Casimir inequalities for a spin-(½, ½, ½, 1, ½) Heisenberg strip with five sites and one heptagon per cell

Each cell n ∈ ℤ has spins aₙ, bₙ, cₙ, dₙ and fₙ of lengths ½, ½, ½, 1 and ½ (ħ = 1), and

H = Σₙ [aₙ·bₙ + aₙ·cₙ + fₙ·aₙ₊₁ + bₙ·dₙ + dₙ·bₙ₊₁ + cₙ·fₙ].

Bound the ground-state energy per cell, e, in exact rationals by adding angular momenta.

Bounds and percentage ranges are rounded outwards (lower ends down, upper ends up), but a fraction's decimal after ≈ is rounded to the nearest. The gap and percentages come from the printed bounds.

Averaged over n, let x = ⟨aₙ·bₙ⟩, y = ⟨aₙ·cₙ + fₙ·aₙ₊₁⟩/2, z = ⟨bₙ·dₙ + dₙ·bₙ₊₁⟩/2 and u = ⟨cₙ·fₙ⟩, so that e = x + 2y + 2z + u. A block here is two groups of spins, with one coupling inside each and one between them. The pairs in a group of total length A add up to [A(A + 1) − Σs(s + 1)]/2, and groups of lengths A ≥ B have a scalar product in [−B(A + 1), AB]. A block's lowest level, averaged over its images under the lattice's symmetries, is a linear inequality on the means, and a linear program combines these.

Single bonds give x ≥ −3/4, y ≥ −3/4, z ≥ −1 and u ≥ −3/4, so e ≥ −3/4 − 3/2 − 2 − 3/4 = −5.

Blocks of three spins:
- a₁·(b₁ + c₁) ≥ −½×(1 + 1), so x + y ≥ −1 (the last optimum had −3/2).
- f₁·(c₁ + a₂) ≥ −½×(1 + 1), so y + u ≥ −1 (was −3/2).
- b₂·(d₁ + d₂) ≥ −½×(2 + 1), so z ≥ −3/4 (was −1).
Then e = (x + y) + (y + u) + 2z ≥ −1 − 1 − 3/2 = −7/2 = −3.5. An optimal point is x = −1/2, y = −1/2, z = −3/4, u = −1/2.

Blocks of four spins:
- a₂·(f₁ + b₂ + c₂) ≥ −½×(3/2 + 1), so x + 2y ≥ −5/4 (was −3/2).
- b₂·(d₁ + a₂ + d₂) ≥ −½×(5/2 + 1), so x + 2z ≥ −7/4 (was −2).
Then e = (1/2)(x + 2y) + (1/2)(x + 2z) + (y + u) + z ≥ −5/8 − 7/8 − 1 − 3/4 = −13/4 = −3.25. An optimal point is x = −1/4, y = −1/2, z = −3/4, u = −1/2. Such blocks of five or six gain nothing in x, y, z and u alone.

Bring in the uncoupled p = ⟨cₙ·dₙ + dₙ·fₙ⟩/2, q = ⟨aₙ·dₙ + dₙ·aₙ₊₁⟩/2, r = ⟨aₙ·fₙ + cₙ·aₙ₊₁⟩/2 and t = ⟨dₙ·dₙ₊₁⟩, which must cancel in the end:
- With d₁ + a₂ + d₂ of length ½, 3/2 or 5/2, 5 b₂·(d₁ + a₂ + d₂) + d₁·a₂ + d₁·d₂ + a₂·d₂ is at least −15/4 − 2 = −23/4, −25/4 − 1/2 = −27/4 or −35/4 + 2 = −27/4, so 5x + 10z + 2q + t ≥ −27/4.
- a₂·(f₁ + c₂) ≥ −½×(1 + 1), so y ≥ −1/2.
- (c₁ + f₁ + a₂)² ≥ 3/4 (spin ½ or more) puts its three pairs' sum at or above (3/4 − 3×3/4)/2, so y + u + r ≥ −3/4.
- With f₁ + a₂ of length 0 or 1, −d₁·(f₁ + a₂) + f₁·a₂ is at least 0 − 3/4 = −3/4 or −1 + 1/4 = −3/4, so y − p − q ≥ −3/4.
- With c₁ + d₁ of length ½ or 3/2, −3 a₂·(c₁ + d₁) + c₁·d₁ is at least −3/4 − 1 = −7/4 or −9/4 + 1/2 = −7/4, so p − 3q − 3r ≥ −7/4.
- d₁·d₂ ≤ 1×1, so t ≤ 1.
Then e = (1/5)(5x + 10z + 2q + t) + (9/10)y + (7/10)(y + u) + (3/10)(y + u + r) + (1/10)(y − p − q) + (1/10)(p − 3q − 3r) − (1/5)t ≥ −27/20 − 9/20 − 7/10 − 9/40 − 3/40 − 7/40 − 1/5 = −127/40 = −3.175. An optimal point is x = −1/4, y = −1/2, z = −57/80, u = −1/2, p = −1/16, q = 5/16, r = 1/4, t = 1.

All two-group blocks of up to six among seven consecutive spins (ordered a₁, b₁, c₁, d₁, f₁, a₂, …), with 19 unknowns, give e ≥ −3.1432 from 11 inequalities, a separate certificate that is not printed. The uncoupled p, q, r and t were picked with hindsight, by trying subsets of the means in this program's certificate.

From above, take products of blocks in which two groups at full length are coupled to their least total spin. The projection theorem gives the moments, and a bond between blocks has their product. Periods of 1 and 2 cells were searched.
- Single spins, repeated every two cells: point a₁, b₁, f₁, b₂, c₂ up and c₁, d₁, a₂, d₂, f₂ down. Then x = (1/4 − 1/4)/2 = 0, y = −1/4, z = −1/2 and u = −1/4, so e ≤ −7/4 = −1.75.
- Pairs, repeated every two cells: couple a₁ with c₁ to a singlet, so that ⟨a₁·c₁⟩ = −3/4; likewise f₁ with a₂; likewise c₂ with f₂; couple d₁ with b₁ to total spin ½, pointing up, so that ⟨b₁·d₁⟩ = −1, ⟨dᶻ₁⟩ = 2/3 and ⟨bᶻ₁⟩ = −1/6; likewise d₂ with b₂, pointing up. Then x = 0, y = (−2×3/4 + 2×0)/4 = −3/8, z = (−2×1 − 2×1/9)/4 = −5/9 and u = (0 − 3/4)/2 = −3/8, so e ≤ −161/72 ≈ −2.2361.
- Up to five spins, repeated every two cells: couple d₁ + d₂ (spin 2) with b₂ to total spin 3/2, pointing down, so that, for example, ⟨d₁·b₂⟩ = −3/4, ⟨dᶻ₁⟩ = −9/10 and ⟨bᶻ₂⟩ = 3/10; couple f₁ + c₂ (spin 1) with a₂ to total spin ½, pointing down, so that, for example, ⟨f₁·a₂⟩ = −1/2, ⟨fᶻ₁⟩ = −1/3 and ⟨aᶻ₂⟩ = 1/6; couple f₂ + b₃ + c₃ (spin 3/2) with a₃ to total spin 1, pointing up, so that, for example, ⟨f₂·a₃⟩ = −5/12, ⟨fᶻ₂⟩ = 5/12 and ⟨aᶻ₃⟩ = −1/4. Then x = (−5/12 + 1/20)/2 = −11/60, y = (−2×1/2 − 2×5/12)/4 = −11/24, z = (−2×3/8 − 2×3/4)/4 = −9/16 and u = −5/36, so e ≤ −851/360 ≈ −2.3639.

Numerically, weighted clusters of 11 spins certify e ≥ −2.949 (0.3 s for the best cluster tried), and a matrix-product state of bond dimension 32 certifies e ≤ −2.850 (1 s). The gap between the rational bounds −3.1432 (from all two-group blocks) and −851/360 is 0.779, about 27% of |e| ≈ 2.850. By the numerical bounds, the rational lower bound's own error is 24 to 38% of that gap.

The matrix-product state has x = −0.144, y = −0.424, z = −0.707, u = −0.444, p = −0.053, q = 0.139, r = 0.170 and t = 0.852 (uncertified). Its excess over −127/40, which includes its own error, is the sum of each inequality's slack times its multiplier:

inequality | slack | multiplier | product
5x + 10z + 2q + t ≥ −27/4 | 0.090 | 1/5 | 0.018
y ≥ −1/2 | 0.076 | 9/10 | 0.068
y + u ≥ −1 | 0.132 | 7/10 | 0.092
y + u + r ≥ −3/4 | 0.052 | 3/10 | 0.016
y − p − q ≥ −3/4 | 0.240 | 1/10 | 0.024
p − 3q − 3r ≥ −7/4 | 0.770 | 1/10 | 0.077
t ≤ 1 | 0.148 | 1/5 | 0.030

These products, from the rounded means, add up to 0.325.

With coupling J on the u bonds, e = x + 2y + 2z + Ju. Leaving out the uncoupled pairs, the inequalities above give:

J | optimal x, y, z, u | e ≥
0 to 2 | −1/4, −1/2, −3/4, −1/2 | −11/4 − (1/2)J
2 to 4 | −1/4, −1/4, −3/4, −3/4 | −9/4 − (3/4)J